Bounds on the lowest ²B₂ and ⁴B₂ levels of Be₂Li⁸⁺ (equilateral triangle, R = 1.25 bohr)

Three electrons move in the continuum around fixed nuclei: Be(1), Be(2) and Li form an equilateral triangle of side R, where R = 1.25. In atomic units Ĥ = h₁ + h₂ + h₃ + 1/r₁₂ + 1/r₁₃ + 1/r₂₃, with h = −∇²/2 − 4/r_Be(1) − 4/r_Be(2) − 3/r_Li. Energies omit the nuclear repulsion, 2·12/1.25 + 16/1.25 = 32. The point group is C2v, with Be(1) at (0, 0.63, −0.30), Be(2) at (0, −0.63, −0.30) and Li at (0, 0, 0.79). In each of the sectors ²B₂ (transforming like y) and ⁴B₂, the levels are E₀ ≤ E₁ ≤ …, with each multiplet counted once. Enclose E₀.

Bounds are rounded outwards (lower ones and ρ down, upper ones up). Percentage gaps come from the printed numbers.

The simplest bound unites the centres. With the hydrogen-like g_A = −∇²/2 − 11/r_A, h = (4/11)g_Be(1) + (4/11)g_Be(2) + (3/11)g_Li, so dropping the repulsion and filling each g's shells gives at least −136.125 for doublets (1s² 2s) and −90.75 for quartets (1s 2s 2p). The states of h below −2.87 are counted by the eigenvalues above 1 of its Birman–Schwinger kernel. Expanding that in 1950 Sturmians, with a bound on the rest, shows that eigenvalue number 29 is at most 0.977, so there are only 28: 12×a₁ + 7×b₂ + 6×b₁ + 3×a₂. Gaussian orbitals |i⟩ approximate those, and 3×a₁ + 3×b₂ + b₁ + a₂ more allow for correlation. Bounds on their residuals prove h ≥ Σ eᵢ|i⟩⟨i| − 2.87(1 − P), where P projects on all 36. These are the main ones used below, with their radius about the centre of charge, their mean inverse distance from each kind of centre (which shows where they sit) and their e:

orbital | √⟨r²⟩ | ⟨1/r_Be(1)⟩ | ⟨1/r_Li⟩ | e
1a₁ | 0.736 | 2.26 | 0.92 | −14.162
1b₂ | 0.795 | 2.51 | 0.81 | −13.262
2a₁ | 0.871 | 0.99 | 2.96 | −10.843
1b₁ | 1.00 | 1.03 | 0.91 | −7.583
3a₁ | 0.99 | 1.37 | 0.83 | −7.106
4a₁ | 1.1 | 1.03 | 1.16 | −6.655
2b₂ | 1.2 | 0.97 | 1.11 | −6.528
5a₁ | 1.4 | 0.91 | 0.90 | −5.943
1a₂ | 1.3 | 0.98 | 0.72 | −5.710

Without repulsion a configuration has its bare energy, the sum of its e. Bazley's projection restores part of the repulsion: by Cauchy–Schwarz, 1/r₁₂ is at least the operator that is (Q r₁₂ Q)⁻¹ on a set Q of orbital pairs and 0 elsewhere. One use of it is to split Ĥ into pairs, as half the sum of hᵢ + hⱼ + 2/rᵢⱼ. Each term is then above −25.741 (³B₂) as a triplet and −26.037 (¹A₁) as a singlet. That gives (3/4)(−25.741 − 26.037) ≥ −38.834 for doublets, which have on average 3/2 pairs of each kind, and (3/2)(−25.741) ≥ −38.612 for quartets, whose three pairs are all triplets. With the three projected repulsions kept together, a state with an electron outside P is only known to lie above the other two electrons' bound plus that electron's −2.87. That is a ceiling on the bounds, at −27.054 − 2.87 = −29.924 for doublets and −26.576 − 2.87 = −29.446 for quartets. With all pairs in Q, the sectors with the lowest bounds are:

sector | lowest configuration | bare | configurations | E₀ ≥
²B₂ | (1a₁)² 1b₂ | −14.162 − 14.162 − 13.262 = −41.586 | 4070 | −37.864
²A₁ | 1a₁ (1b₂)² | −14.162 − 13.262 − 13.262 = −40.686 | 4155 | −36.913
²B₁ | (1a₁)² 1b₁ | −14.162 − 14.162 − 7.583 = −35.907 | 3699 | −32.798
²A₂ | 1a₁ 1b₂ 1b₁ | −14.162 − 13.262 − 7.583 = −35.007 | 3616 | −32.252
⁴B₂ | 1a₁ 1b₂ 2a₁ | −14.162 − 13.262 − 10.843 = −38.267 | 1860 | −35.734
⁴A₂ | 1a₁ 1b₂ 1b₁ | −14.162 − 13.262 − 7.583 = −35.007 | 1738 | −32.350
⁴A₁ | 1a₁ 1b₂ 2b₂ | −14.162 − 13.262 − 6.528 = −33.952 | 1815 | −31.503
⁴B₁ | 1a₁ 1b₂ 1a₂ | −14.162 − 13.262 − 5.710 = −33.134 | 1727 | −30.672

The next bare energies in ²B₂ are 1a₁ 1b₂ 2a₁ at −38.267, 1b₂ (2a₁)² at −34.948 and (1a₁)² 2b₂ at −34.852. The next bare energies in ⁴B₂ are 1a₁ 1b₂ 3a₁ at −34.530, 1a₁ 1b₂ 4a₁ at −34.079 and 1a₁ 1b₂ 5a₁ at −33.367. With Q limited to pairs of the lowest orbitals (32 s in all), the ceiling and the first two levels' bounds are:

orbitals | ²B₂ ceiling | E₀ ≥ | E₁ ≥ | ⁴B₂ ceiling | E₀ ≥ | E₁ ≥
2 | −30.006 | −38.192 | −37.473 | −29.499 | −37.473 | −33.736
3 | −29.998 | −38.164 | −35.742 | −29.499 | −35.887 | −33.736
4 | −29.995 | −38.161 | −35.742 | −29.499 | −35.887 | −33.736
6 | −29.978 | −38.094 | −35.692 | −29.473 | −35.837 | −32.547
9 | −29.967 | −38.057 | −35.650 | −29.470 | −35.814 | −31.892
13 | −29.962 | −38.025 | −35.617 | −29.464 | −35.787 | −31.848
28 | −29.953 | −37.995 | −35.594 | −29.460 | −35.769 | −31.787
32 | −29.944 | −37.941 | −35.558 | −29.453 | −35.748 | −31.711
36 | −29.924 | −37.864 | −35.534 | −29.446 | −35.734 | −31.683

For a normalized ψ of K symmetrized correlated Gaussians, λ = ⟨Ĥ⟩ is an upper bound and r = (Ĥ − λ)ψ is the residual. If λ < ρ ≤ E₁, then (Ĥ − E₀)(Ĥ − ρ) ≥ 0, which gives Temple's E₀ ≥ λ − ‖r‖²/(ρ − λ). Even with half its kinetic energy, h is certified to stay above −26. So with T the electrons' kinetic energy and any s > 0, Ĥ + c ≥ (T + s)/2 for c = 78 + s/2. Dividing the product by Ĥ + c discounts the residual's short wavelengths, and gives the weighted bound E₀ ≥ λ − μ(ρ + c)/(ρ − λ) for a certified μ ≥ 2⟨r|(T + s)⁻¹|r⟩. Both norms are rounded up far enough to cover the rounding of λ.

²B₂ has ρ = −35.54, s = 20 and c = 88:

K | λ | ‖r‖² | μ | Temple's bound | weighted bound | seconds
2 | −36.175 | 163 | 1.51 | −292.9 | −160.923 | 0.2
4 | −37.126 | 140 | 0.655 | −125.4 | −58.792 | 0.5
8 | −37.389 | 102 | 0.228 | −92.6 | −43.858 | 1.0
16 | −37.531 | 73.5 | 0.126 | −74.5 | −40.851 | 2.4
32 | −37.595 | 48.9 | 0.0464 | −61.4 | −38.780 | 7.0
64 | −37.613 | 27.8 | 0.0125 | −51.1 | −37.930 | 24
128 | −37.6188 | 12.9 | 0.00299 | −43.83 | −37.6943 | 83

In the last row ρ − λ = 2.0788, so the weighted bound subtracts 0.00299·52.46/2.0788 ≤ 0.0755.

⁴B₂ has ρ = −31.69, s = 20 and c = 88:

K | λ | ‖r‖² | μ | Temple's bound | weighted bound | seconds
2 | −34.681 | 166 | 1.24 | −90.2 | −58.026 | 0.2
4 | −35.360 | 118 | 0.475 | −67.6 | −42.649 | 0.4
8 | −35.565 | 82.8 | 0.140 | −57.0 | −37.600 | 0.9
16 | −35.628 | 54.7 | 0.0544 | −49.6 | −36.406 | 2.3
32 | −35.650 | 29.5 | 0.0163 | −43.10 | −35.882 | 6.5
64 | −35.6579 | 15.0 | 0.00352 | −39.44 | −35.7079 | 24
128 | −35.6593 | 8.30 | 0.000808 | −37.76 | −35.6708 | 91

In the last row ρ − λ = 3.9693, so the weighted bound subtracts 0.000808·56.31/3.9693 ≤ 0.0115.

Here are the lower bounds together. In brackets is each one's gap to the best upper bound, relative to the ionization energy (the ion's ground energy, from a separate trial function, less this level's upper bound: −26.986 + 37.618 = 10.632 for ²B₂) and the mean electron repulsion (2.520 for ⁴B₂).

method | ²B₂ | ⁴B₂
united centres | −136.125 (927%) | −90.75 (2186%)
bare | −41.586 (37%) | −38.267 (103%)
pairs | −38.834 (11%) | −38.612 (117%)
Bazley, 36 orbitals | −37.864 (2.3%) | −35.734 (3.0%)
Temple | −43.83 (58%) | −37.76 (83%)
weighted | −37.6943 (0.71%) | −35.6708 (0.46%)
E₀ ∈ | [−37.6943, −37.6188] | [−35.6708, −35.6593]

⁴B₂ − ²B₂ is in [1.9480, 2.0350], and the first row whose bound on ⁴B₂ proves that order is "Bazley, 36 orbitals". Adding 32 for the centres puts ²B₂ above −5.695, at least 15.902 above separated ground-state Be²⁺ + Be³⁺ + Li³⁺ (at most −(4 − 5/16)² − 8 ≤ −21.597, by a screened 1s² trial function). Adding 32 for the centres puts ⁴B₂ above −3.671, at least 16.829 above separated ground-state Be³⁺ + Be³⁺ + Li²⁺ (−8 − 8 − 9/2 = −20.5). The lowest doublet is ²B₂, as the same methods give ²A₁ ≥ −36.913, ²B₁ ≥ −32.798 and ²A₂ ≥ −32.252. The lowest quartet is ⁴B₂, as the same methods give ⁴A₂ ≥ −32.350, ⁴A₁ ≥ −31.503 and ⁴B₁ ≥ −30.672. The last trial functions have these means, which are not bounds (Σ runs over the electrons or their pairs, and equivalent centres are averaged):

state | kinetic energy | r₁₂ | Σ1/rᵢⱼ | Σ1/r_Be(1) | Σ1/r_Li
²B₂ | 20.457 | 1.08 | 3.710 | 6.665 | 2.822
⁴B₂ | 21.726 | 1.30 | 2.520 | 5.721 | 4.711